Weighted clusters for the spin-1/2 ring-exchange model on the J₁–J₂ Lieb lattice, J = (1, 1), K = 1

Spins 1/2 sit on the infinite J₁–J₂ Lieb lattice. Its 2D cell has three sites (A1, A2, B), and B(0,1) is B shifted by (0,1) cells. Each cell's eight bonds form two symmetry classes:
class 1, J₁ = 1: A1–B, A1–B(0,1), A2–B, A2–B(1,0) (first neighbours, making a connected net)
class 2, J₂ = 1: A1–A2, A1–A2(−1,0), A1–A2(0,1), A1–A2(−1,1) (second neighbours, making a connected net)
H = Σ J Sᵢ·Sⱼ + K Σ R counts each bond once, with K = 1 and ħ = 1. Each cell has a term R on the rings A1–A2(−1,0)–B–A2, A1–A2(−1,1)–A1(0,1)–B(0,1), A1–A2(−1,1)–B(0,1)–A2(0,1) and A1–A2(0,1)–A1(0,1)–B(0,1). It is the cyclic permutation of the four spins plus its inverse. Bound the ground-state energy per site, e.

Bounds are rounded outwards (lower ones down, upper ones up). Unless stated otherwise, gaps and percentages come from the printed numbers.

Let c₁, c₂ be the means of ⟨S·S⟩ over each class and r that of ⟨R⟩ over the rings. Then e = (4/3)c₁ + (4/3)c₂ + (4/3)r. One bond has S·S = −3/4, 1/4 at total spin 0, 1, with levels −0.75, 0.25. R lies between −2 and 2. Term by term, e ≥ −(8/3) × 0.75 − (4/3) × 2 > −4.6667.

Any state bounds e from above. These repeat a unit along the given cell vectors, perhaps with commuting or disjoint gates on top, so that interval arithmetic can evaluate them on the infinite lattice.
optimized unit | repeated by | e ≤
six unentangled spins | (1,1) (1,−1) | −0.5208
one 12-site cluster | (2,0) (1,−2) | −1.1150
one 12-site cluster joined by two 4-site gates | (2,0) (1,−2) | −1.1843

For Anderson's cluster bound, spread one cell's total couplings, 4 for c₁, 4 for c₂ and 4 for r, over the matching terms in a cluster, to make an operator W. Averaged over its symmetry copies, ⟨W⟩ = 3e in the ground state, so e ≥ λ/3 for its lowest eigenvalue λ. The weights can be tuned, and other terms added with weights that cancel over equivalent places, since neither changes that average. These are six of 45 clusters tried with tuned weights, each the best trade-off of bound and simplicity in its size range, except V, picked as a weaker contrast:
I, B with its four neighbours: B, A1, A2, A1(0,−1), A2(−1,0)
II, B with its four neighbours and two further sites: B, A1(0,−1), A1, A2, A2(−1,0), B(1,0), B(−1,0)
III, A1 with its six neighbours and four further sites: A1, B, B(0,1), A1(0,1), A1(0,−1), B(0,−1), B(0,2), A2, A2(−1,0), A2(0,1), A2(−1,1)
IV, a triangle with its eight neighbours and two further sites: A1, A2, B, A1(0,−1), A2(−1,0), A1(1,0), A2(0,1), B(1,0), B(0,1), A1(1,−1), A2(−1,1), A1(0,1), A2(1,0)
V, B with its four neighbours and eight further sites: B, A1, A2, A1(0,−1), A2(−1,0), A1(1,0), A1(−1,0), A2(0,1), A2(0,−1), A1(1,−1), A1(−1,−1), A2(−1,1), A2(−1,−1)
VI, a class-2 square with its twelve neighbours: A1, A2, A1(1,0), A2(0,1), B, B(1,0), B(0,1), B(1,1), A1(0,1), A1(0,−1), A2(1,0), A2(−1,0), A1(1,1), A1(1,−1), A2(1,1), A2(−1,1)

The table has certified lower bounds on e, with the number of free weights in brackets. The gap is from a row's best bound to the best trial state's energy, relative to 1.5176, that state's depth below the infinite-temperature energy 1/3.
cluster | sites | bonds by class | equal weights | tuned weights | added pair terms | added four-site terms | gap | seconds
I | 5 | 4+4 | −1.6667 | none free | none free | none free | 32% | <0.1
II | 7 | 6+4 | −1.7176 | −1.6550 (3) | −1.6535 (4) | −1.6534 (6) | 31% | <0.1
III | 11 | 10+8 | −1.6446 | −1.4930 (6) | −1.4677 (10) | −1.4606 (40) | 18% | 1
IV | 13 | 12+13 | −1.6023 | −1.4663 (17) | −1.4513 (33) | not run | 18% | 4
V | 13 | 4+16 | −1.9554 | −1.6667 (2) | −1.6667 (4) | −1.6667 (28) | 32% | 1
VI | 16 | 16+16 | −1.5391 | −1.4383 (4) | −1.4339 (7) | not run | 16% | 23
On VI, tuned weights close 28% of the gap from −1.5391 and added pair terms 1.2%. The 11 sites of III beat the 13 of V by 0.2061.

Number the sites of VI from 1 to 16. Each row's terms share its weight evenly.
for | terms | equal weight | mean in a ground state of that W | tuned weight
c₁ | 1–5, 1–7, 2–5, 2–6, 3–6, 3–8, 4–7, 4–8 | 2 | −0.120 | 3.9
c₁ | 5–10, 5–12, 6–11, 6–14, 7–9, 7–16, 8–13, 8–15 | 2 | −0.347 | 0.1
c₂ | 1–2, 1–4, 2–3, 3–4 | 1 | 0.013 | 2
c₂ | 1–12, 1–16, 2–10, 2–14, 3–11, 3–15, 4–9, 4–13 | 2 | −0.018 | 1.8
c₂ | 9–16, 10–12, 11–14, 13–15 | 1 | 0.032 | 0.2
r | 1–4–9–7, 1–12–5–2, 1–16–7–4, 3–2–6–11, 3–4–8–15, 3–4–13–8, 10–2–1–5, 14–2–3–6 | 2 | −0.720 | 2.4
r | 1–16–9–7, 3–15–13–8, 9–16–7–4, 10–12–1–5, 10–12–5–2, 13–4–8–15, 14–2–6–11, 14–11–3–6 | 2 | −1.125 | 1.6
Equal weights let r be −1.125 on 1–16–9–7 but −0.720 on the equivalent 1–4–9–7. Tuning gives these two terms the weights 0.20 and 0.30, and both means become −0.845 in a mixture of the tuned W's lowest states. For total Sᶻ = 0, 1, 2, 3, 4, W's lowest levels are −4.3155, −4.2809, −4.2270, −4.1135, −3.8314, and no other sector goes below the least of them. With these rounded weights, interval Cholesky factorization proves W ≥ −4.3156, so e ≥ −1.4386. The table's −1.4383 comes from a separate certificate, with the weights tuned to seven decimals.

That optimum still tells apart operators that the lattice makes equivalent. Added terms equalize the sets (a), (b) and (c) in turn.
set | added terms | mean just before its turn | weight
(a) | S·S on 1–11, 1–15, 2–9, 2–13, 3–12, 3–16, 4–10, 4–14 | −0.016 | 0.37
(a) | S·S on 9–12, 9–15, 10–11, 10–16, 11–13, 12–14, 13–16, 14–15 | −0.042 | −0.37
(b) | S·S on 1–6, 1–8, 2–7, 2–8, 3–5, 3–7, 4–5, 4–6 | 0.007 | 0.6
(b) | S·S on 5–14, 5–16, 6–10, 6–15, 7–12, 7–13, 8–9, 8–11 | −0.024 | −0.6
(c) | S·S on 1–3, 2–4 | 0.003 | 0.15
(c) | S·S on 9–13, 10–14, 11–15, 12–16 | −0.022 | −0.15
The seven earlier weights are now 3.96, 0.04, 2.37, 1.71, −0.08, 2.37, 1.63. With this rounding, W ≥ −4.3017, so e ≥ −1.4339, a gain of 0.0047. With unrounded weights, the three steps bring 51%, 35% and 14% of the gain.

So −1.4339 ≤ e ≤ −1.1843, which is 0.6635 to 0.9131 below the unentangled state's −0.5208. Diagonalizing 18 sites with periods (2,0) (0,3) gives an uncertified −1.5900, which the lower bound rules out for the infinite lattice.
uncertified mean | optimum of cluster VI | best trial state | difference × coefficient in e
c₁ | −0.2476 | −0.2273 | 0.0271
c₂ | 0.0128 | 0.0255 | 0.0169
r | −0.8406 | −0.6865 | 0.2055
The last column adds up to 0.2495, which differs from cluster VI's gap of 0.2496 owing to rounding.

Retuning cluster IV, without added terms, at other values of K gives these bounds, beside its uncertified means:
K | e ≥ | c₁ | c₂ | r
0.25 | −0.6511 | −0.12 | −0.23 | −0.56
0.5 | −0.8965 | −0.23 | −0.02 | −0.84
0.75 | −1.1800 | −0.24 | −0.003 | −0.86
1.25 | −1.7539 | −0.25 | 0.01 | −0.86
1.5 | −2.0422 | −0.25 | 0.01 | −0.87
2 | −2.6198 | −0.25 | 0.02 | −0.87
Used as a trial state at another K, the original ground state has energy e + ((4/3)r)(K − 1), which can't be below that row's bound. Since e ≤ −1.1843, K = 2 gives r ≥ (−2.6198 + 1.1843)/(4/3) ≥ −1.077 and K = 0.25 gives r ≤ (−0.6511 + 1.1843)/(−1) ≤ −0.533.